Proving the ground-state spin of the complete graph on 5 sites as a site energy varies

The five sites have one orbital each, and the 10 bonds are 1–2–3–4–5, 1–3, 1–4, 1–5, 2–4, 2–5 and 3–5. The Hamiltonian is H = −t Σ hᵢⱼ + U Σ nᵢ↑nᵢ↓, where hᵢⱼ = Σσ (c†ᵢσ cⱼσ + h.c.) hops along a bond. Here t = 1 and U = 4, so energies are in units of t.

Let H(λ) be this Hamiltonian with the energy of sites 1 and 2 raised by λ. E(S) is the finite model's lowest energy with five electrons and total spin S. Which spin is lowest at each point of 0.5 ≤ λ ≤ 5?

Lower bounds are rounded down (after a tiny safety margin that can shift even round values), intervals where the spin is proved are rounded inwards, and those that contain a crossing outwards. Percentages come from the printed intervals.

Values on a grid prove nothing in between, but each E is a minimum of functions linear in λ, and so is concave. It therefore lies above the chord through any two lower bounds, between their points, and below the straight line ⟨H(λ)⟩ of any one trial state, whose slope is that state's occupation of the shifted sites. The lower bounds below come from verified Cholesky factorizations (the numbers of multiplets are 75 for S = 1/2 and 24 for S = 3/2; 0.1 s in all), and the lines from the lowest state at each point, rounded upwards.

λ | E(1/2) ≥ | line above E(1/2) | E(3/2) ≥ | line above E(3/2) | other spins ≥
0.5 | −1.8300 | −2.76 + 1.8602λ | −1.6009 | −2.4235 + 1.6455λ | 0.9999
1.5 | −0.0193 | −2.6597 + 1.7604λ | −0.0085 | −2.3149 + 1.5377λ | 2.9999
1.55 | 0.0686 | −2.6518 + 1.7552λ | 0.0682 | −2.3063 + 1.5321λ | 3.0999
2 | 0.8479 | −2.5682 + 1.7081λ | 0.7463 | −2.2169 + 1.4817λ | 3.9999
3 | 2.3098 | −1.3623 + 1.2241λ | 2.1736 | −1.9512 + 1.375λ | 5.9999
3.5 | 2.8673 | −0.6624 + 1.0086λ | 2.8490 | −1.7967 + 1.3274λ | 6.9999
3.55 | 2.9172 | −0.5908 + 0.9882λ | 2.9152 | −1.7809 + 1.3229λ | 7.0999
5 | 4.0076 | 1.1601 + 0.5696λ | 4.7501 | −1.3255 + 1.2152λ | 9.9999

The lines above E(3/2) from λ = 2 and 3 meet at λ ≈ 2.4902, at a height of 1.4728. The nearest rival chord, under E(1/2), is at 1.5645 there and clears both ends too, so S = 3/2 on that whole interval. Between λ = 0.5 and 1.5, the chord under E(3/2) minus the line −2.76 + 1.8602λ above E(1/2) goes from 0.2290 to −0.0388, which gives S = 1/2 from 0.5 up to 1.355. Between λ = 3.55 and 5, the chord under E(1/2) minus the line −1.7809 + 1.3229λ above E(3/2) goes from 0.001805 to −0.8260, which gives S = 3/2 from 3.55 up to 3.5531. The points were chosen one at a time, each near the middle of a long stretch that was still open. Using every interval's chords and the lines from its two ends, they decide this much:

point added | proved | share of the range left open
0.5 and 5 | S = 1/2 on (0.5, 1.01) and (4.12, 5) | 69%
2 | S = 1/2 on (0.5, 1.29) and (4.04, 5); S = 3/2 on (1.67, 2.23) | 49%
3 | S = 1/2 on (0.5, 1.29) and (3.97, 5); S = 3/2 on (1.67, 3.25) | 24%
3.5 | S = 1/2 on (0.5, 1.29) and (3.58, 5); S = 3/2 on (1.67, 3.53) | 9.6%
1.5 | S = 1/2 on (0.5, 1.542) and (3.573, 5); S = 3/2 on (1.556, 3.531) | 1.2%
3.55 | S = 1/2 on (0.5, 1.542) and (3.558, 5); S = 3/2 on (1.556, 3.553) | 0.42%
1.55 | S = 1/2 on (0.5, 1.5474) and (3.5577, 5); S = 3/2 on (1.5494, 3.5531) | 0.15%

The doublet and the quartet cross somewhere in 1.5474 ≤ λ ≤ 1.5494. At λ = 1.55 their lines' slopes are 1.7552 and 1.5321, so raising λ favours the quartet. The quartet and the doublet cross somewhere in 3.5531 ≤ λ ≤ 3.5577. At λ = 3.55 their lines' slopes are 1.3229 and 0.9882, so raising λ favours the doublet.